The quadrupole moment Θ_xx of CH₂CHCHCHCHCHCHO from density matrices under an energy cap

C₇H₈O is the planar all-trans zigzag CH₂–CH–CH–CH–CH–CH–CH–O, numbered 1 to 8 in that order. Its chain bonds lie in the yz plane at ±30° to +y, with the even atoms towards +z, and all its angles are 120°. It has C1–C2 = 1.35, C2–C3 = 1.45, C3–C4 = 1.36, C4–C5 = 1.45, C5–C6 = 1.36, C6–C7 = 1.47, C7–O8 = 1.22 and C–H = 1.09 Å. Ĥ is the Coulomb Hamiltonian of 8 π electrons (50 more are frozen) in 8 orbitals: π₁² π₂² π₃² π₄² of Hartree–Fock (RHF) in cc-pVDZ, and the 4 virtual π combinations closest to the STO-3G space. Its rounded integrals define a finite-basis problem, not the continuum one. Energies are in mEh, with totals counted from E(RHF) = −344.563 Eh. The Fock levels are π₁ −529 (44% on O8), π₂ −477 (27% on C3), π₃ −404, π₄ −303, π₅ 129 (20% on C3), π₆ 242 (23% on C7), π₇ 342 and π₈ 404. Percentages are uncertified weights of orbitals on atoms and, below, of vectors in excitations i → a of the RHF determinant (only the largest are listed).

ψ is the lowest of 1764 ¹A′ states (in Cs), and A is the quadrupole moment Θ_xx, ½Σq(3x² − r²) over all charges q, about the centre of nuclear charge (in ea₀²). Operators are projected on these states. Enclose ⟨A⟩ in ψ by semidefinite programs over the 1108 elements of the one- and two-electron density matrices, given the electron number N, the spin S and an upper bound U on the energy. Bounds are rounded outwards. Widths are taken from the printed bounds; other table entries, intermediate steps and diagnostics use unrounded values.

The one-electron matrix of A has the rounded eigenvalues −0.7, 0.2, 4.5, 5, 15.8, 16.6, 30.1, 30.3, and the nuclei and frozen electrons add −102.9. Filling the unrounded ones from either end with 4 pairs gives A₋ = −85 ≤ A ≤ A₊ = 83. Shell by shell, RHF gives −102.906 (nuclei and frozen electrons) + 2×19.561 (π₁) + 2×8.443 (π₂) + 2×13.134 (π₃) + 2×10.690 (π₄) ≈ 0.75. Every state has ⟨O†O⟩ ≥ 0 for O ~ aa (D), a†a† (Q) and a†a (G), and ⟨O†O + OO†⟩ ≥ 0 for aaa (T1). For O ~ a†a that keep its spin and spatial symmetry, the eigenstate ψ also obeys 28 Brillouin equations ⟨[Ĥ, O]⟩ = 0 (B) and, being the lowest, stability, ⟨[O†, [Ĥ, O]]⟩ ≥ 0 (St). So ⟨A⟩ lies between the extremes of A over all density matrices that pass these tests and have ⟨Ĥ⟩ ≤ U; no gap is needed. With U = −103.09, from full CI, verified dual solutions give these intervals, whose widths are in units of 0.940, the distance from RHF's 0.749 to the uncertified true −0.191:
conditions | largest block | seconds | energy ≥ | ⟨A⟩ | width
D and occupations ≤ 2 | 36 | 2.9 | −2673 | [−74, 83] | 170
DQ | 36 | 4.2 | −1242 | [−29, 29] | 62
DQG | 64 | 11 | −109.9 | [−3.6, 3.3] | 7.3
DQG + B | 64 | 10 | −109.9 | [−1.3, 1.0] | 2.4
DQG + T1 | 168 | 38 | −104.6 | [−1.8, 1.4] | 3.4
DQG + T1 + B | 168 | 37 | −104.6 | [−0.63, 0.24] | 0.93

B removes 67% of the DQG width. It cannot raise the energy bound, since the relaxed set is closed under orbital rotations. T1 takes the distance from that bound to U from 6.81 to 1.51, for which a square-root law predicts a width of 6.9×√(1.51/6.81) ≈ 3.2; it is 3.2. Keeping occupations between 0 and 2, DQG + B gives [−2.1, 2.2] without D, [−1.7, 1.9] without Q and [−26, 26] without G.

On states of this N and S, with the squares O†O sorted by O's spin, the DQG certificates read, with rounded multipliers, A + 3.6 ⪰ 0.251(U − Ĥ) + squares, whose mean in ψ includes 41% from singlet G, 22% from singlet D and 17% from triplet G; and 3.3 − A ⪰ 0.255(U − Ĥ) + squares, whose mean in ψ includes 41% from singlet G, 21% from singlet D and 17% from singlet Q. DQG's extreme one-electron density matrices (uncertified) differ most in:
element | of A | at the minimum | in ψ | at the maximum
π₄–π₆ | 7.2 | −0.082 | −0.027 | 0.098
π₃–π₅ | 6.7 | −0.120 | −0.013 | 0.050
π₄–π₅ | 2 | −0.006 | 0.050 | 0.053
π₁–π₅ | 2.6 | −0.061 | −0.021 | −0.004
The minimum has |⟨[Ĥ, O]⟩| = 100 for the rotation of π₄ into π₆, and a violated doublet T1 condition, led by a(π₄) a(π₅) a(π₆). The maximum has |⟨[Ĥ, O]⟩| = 110 for the rotation of π₄ into π₆, and a violated doublet T1 condition, led by a(π₂) a(π₆) a(π₅).

Looser caps give these intervals, beside the extremes over genuine states under the same cap:
cap U | all ¹A′ states (uncertified) | DQG | DQG + B | DQG + B + St
none | – | [−85, 83] | [−82, 81] | [−39, 40]
0 (RHF) | [−13, 14] | [−15, 15] | [−7, 6] | [−7, 6]
−93.8 (CISD) | [−4.1, 3.7] | [−6, 6] | [−2.0, 1.6] | [−2.0, 1.6]
−103.09 (full CI) | [−0.31, −0.07] | [−3.6, 3.3] | [−1.3, 1.0] | [−1.3, 1.0]

Under the RHF and CISD caps, DQG + B gives a narrower interval than perfect knowledge of which density matrices belong to states would. With no cap, B and St leave 47% of DQG's interval, and B alone 97%. The RHF value, 0.749, is first excluded by DQG + T1 + B, and that proves that correlation in this space lowers ⟨A⟩ by 0.50 to 1.38 ea₀². The sign of ⟨A⟩ is left open.